Bounds on ground-state correlations in the Kondo lattice model on the triangular tube at n = 1

Spin-½ electrons move on an infinite one-dimensional lattice with sites A, B and C in each cell. Each site i also has a localized spin ½, labelled i′. Each cell's bonds, with the far end's cell offset in brackets, are of two types:
  α (legs): A–A(1), B–B(1), C–C(1), with t = 1
  β (rungs): A–B, A–C, B–C, with t = 1.5
Each site has four bonds.

  H = −Σ_bonds t T_ij + Σ_sites J_K S_i·S_i′,

with T_ij = Σ_σ (c†_iσ c_jσ + h.c.), n_i = n_i↑ + n_i↓ and S_i the spin at i. Here J_K = 1. There is n = 1 electron per site, and e is the ground-state energy per site. What can be proved about ⟨S(A0)·S(A0′)⟩ and ⟨T(A0,B0)⟩ and about other local means, in any ground state averaged over the translations and point symmetries of H? Sites are named by position, so B1 is site B of cell 1.

Bounds and proved ranges are rounded outwards (lower ends down, upper ends up), and a tiny safety margin can shift even round values. Percentages and ratios come from the printed numbers.

Averaging also over spin rotations changes none of the means bounded here. The state's expectation values (moments) have the given density, and obey four more kinds of constraint. Minimizing and maximizing a mean over all symmetric moments that do so is a semidefinite program, whose dual certifies the range.

Positivity: ⟨O†O⟩ ≥ 0 for every O on one bond, and for all linear combinations of the following. Operators are taken from windows: those of radius 0 to 4, counted in bonds, around the site A0 hold 1, 5, 11, 17 and 23 sites. The largest supplies c_i; {b_i, S_i′ c_i}. That of radius 1 supplies S_i; {n_i, n_i², S_i S_i′}; c_i c_i; c†_i c_j; c_i c_j; ñ_i c_j; S_i c_j; c†_i c_j c_j. Here a pair i, j is a bond; ñ_i = n_i − 1; b_iσ = (2n_i,−σ − 1)c_iσ. Adjoints and all spin components are included, and an index may be primed. These involve 717 moments and give e ≥ −2.2186.

Energy: a ground state lies below every trial state. Uncorrelated sites, filled at random so as to minimize just the on-site terms, have energy −0.75. A Fermi sea among frozen local spins (hardly any net spin) gives e ≤ −2.1183. Matrix-product states of bond dimension 16, 40 and 100 give e ≤ −2.0107, −2.0902 and −2.1247. So the moments' energy is held below −2.1247.

Stationarity: ⟨[H, O]⟩ = 0 for every number-conserving O. A search among O of low degree gave 22 independent equations with no new moments, raising the bound to −2.2179.

Stability: the state is a ground state of H − μN for some chemical potential μ, so ⟨O†[H − μN, O]⟩ ≥ 0. This is imposed for linear combinations of one-site operators from the window of radius 1. Since μ is unknown, they have to conserve N. For Hermitian O it is the sum rule ⟨[O, [H, O]]⟩ ≥ 0, and with d_i = n_i↑ n_i↓ and X_ij = Σ_σ (c†_iσ c_jσ + h.c.) n_i,−σ:
  O = n(A0) gives 3⟨T(A0,B0)⟩ + 2⟨T(A0,A1)⟩ ≥ 0;
  O = d(A0) gives 3⟨X(A0,B0)⟩ + 2⟨X(A0,A1)⟩ ≥ 0;
  O = Sᶻ(A0) gives −(2/3)⟨S(A0)·S(A0′)⟩ + 0.75⟨T(A0,B0)⟩ + 0.5⟨T(A0,A1)⟩ ≥ 0.

The table has the proved ranges as constraints are added, and then as some are weakened again.
constraints | ⟨S(A0)·S(A0′)⟩ | ⟨T(A0,B0)⟩ | seconds
single bonds and energy | −0.693 to 0.231 | 0.042 to 2.000 | 0.1
positivity and energy | −0.410 to −0.011 | 0.677 to 1.001 | 6
+ stationarity | −0.350 to −0.014 | 0.715 to 1.000 | 6
+ stability | −0.350 to −0.039 | 0.715 to 0.999 | 7
all four, with the mean-field ceiling −2.1183 | −0.354 to −0.038 | 0.704 to 0.999 | 6
no energy ceiling | −0.537 to 0.001 | −0.219 to 1.000 | 6
no energy ceiling and no stability | −0.562 to 0.250 | −1.000 to 1.000 | 5
For ⟨S(A0)·S(A0′)⟩, stationarity narrows the range by 16%, and stability then narrows it by 7.4%. With no ceiling it is 1.7 times as wide, and there stability cuts 34% of the range. For ⟨T(A0,B0)⟩, stationarity narrows the range by 12%. With no ceiling it is 4.3 times as wide, and there stability cuts 39% of the range.

With all constraints, and P_ij = c†_i↑ c†_i↓ c_j↓ c_j↑ + h.c., the proved ranges are these, beside uncertified values.
mean | bonds apart | proved range | best trial state | mean field
⟨d(A0)⟩ | 0 | 0.169 to 0.286 | 0.228 | 0.246
⟨T(A0,B0)⟩ | 1 | 0.715 to 0.999 | 0.971 | 0.997
⟨T(A0,A1)⟩ | 1 | 0.381 to 0.830 | 0.502 | 0.591
⟨T(A0,A2)⟩ | 2 | −0.108 to 0.503 | 0.197 | 0.398
⟨S(A0)·S(A0′)⟩ | 0 | −0.350 to −0.039 | −0.166 | −0.032
⟨S(A0′)·S(B0′)⟩ | 1 | −0.372 to 0.250 | −0.077 | 0.083
⟨S(A0′)·S(A1′)⟩ | 1 | −0.721 to 0.250 | −0.026 | 0.000
⟨S(A0)·S(A1)⟩ | 1 | −0.180 to 0.074 | −0.018 | −0.032
⟨S(A0)·S(B0)⟩ | 1 | −0.164 to 0.002 | −0.088 | −0.091
⟨S(A0)·S(A2)⟩ | 2 | −0.399 to 0.250 | −0.003 | −0.019
⟨S(B0′)·S(A1′)⟩ | 2 | −0.607 to 0.250 | 0.026 | 0.000
⟨S(B0)·S(A1)⟩ | 2 | −0.225 to 0.219 | −0.002 | −0.008
⟨n(A0) n(A1)⟩ | 1 | 0.715 to 1.189 | 0.957 | 0.953
⟨n(A0) n(B0)⟩ | 1 | 0.772 to 1.052 | 0.871 | 0.874
⟨n(B0) n(A1)⟩ | 2 | 0.706 to 1.282 | 0.984 | 0.988
⟨P(A0,A1)⟩ | 1 | −0.145 to 0.231 | 0.023 | 0.040

The sign of the spin correlation is antiferromagnetic for ⟨S(A0)·S(A0′)⟩, and left open for ⟨S(A0′)·S(B0′)⟩, ⟨S(A0′)·S(A1′)⟩, ⟨S(A0)·S(A1)⟩, ⟨S(A0)·S(B0)⟩, ⟨S(A0)·S(A2)⟩, ⟨S(B0′)·S(A1′)⟩ and ⟨S(B0)·S(A1)⟩. The ranges exclude the mean-field value of ⟨S(A0)·S(A0′)⟩. The energy itself is known to 6.8% of the 1.3747 gained over the uncorrelated sites: −2.2179 ≤ e ≤ −2.1247.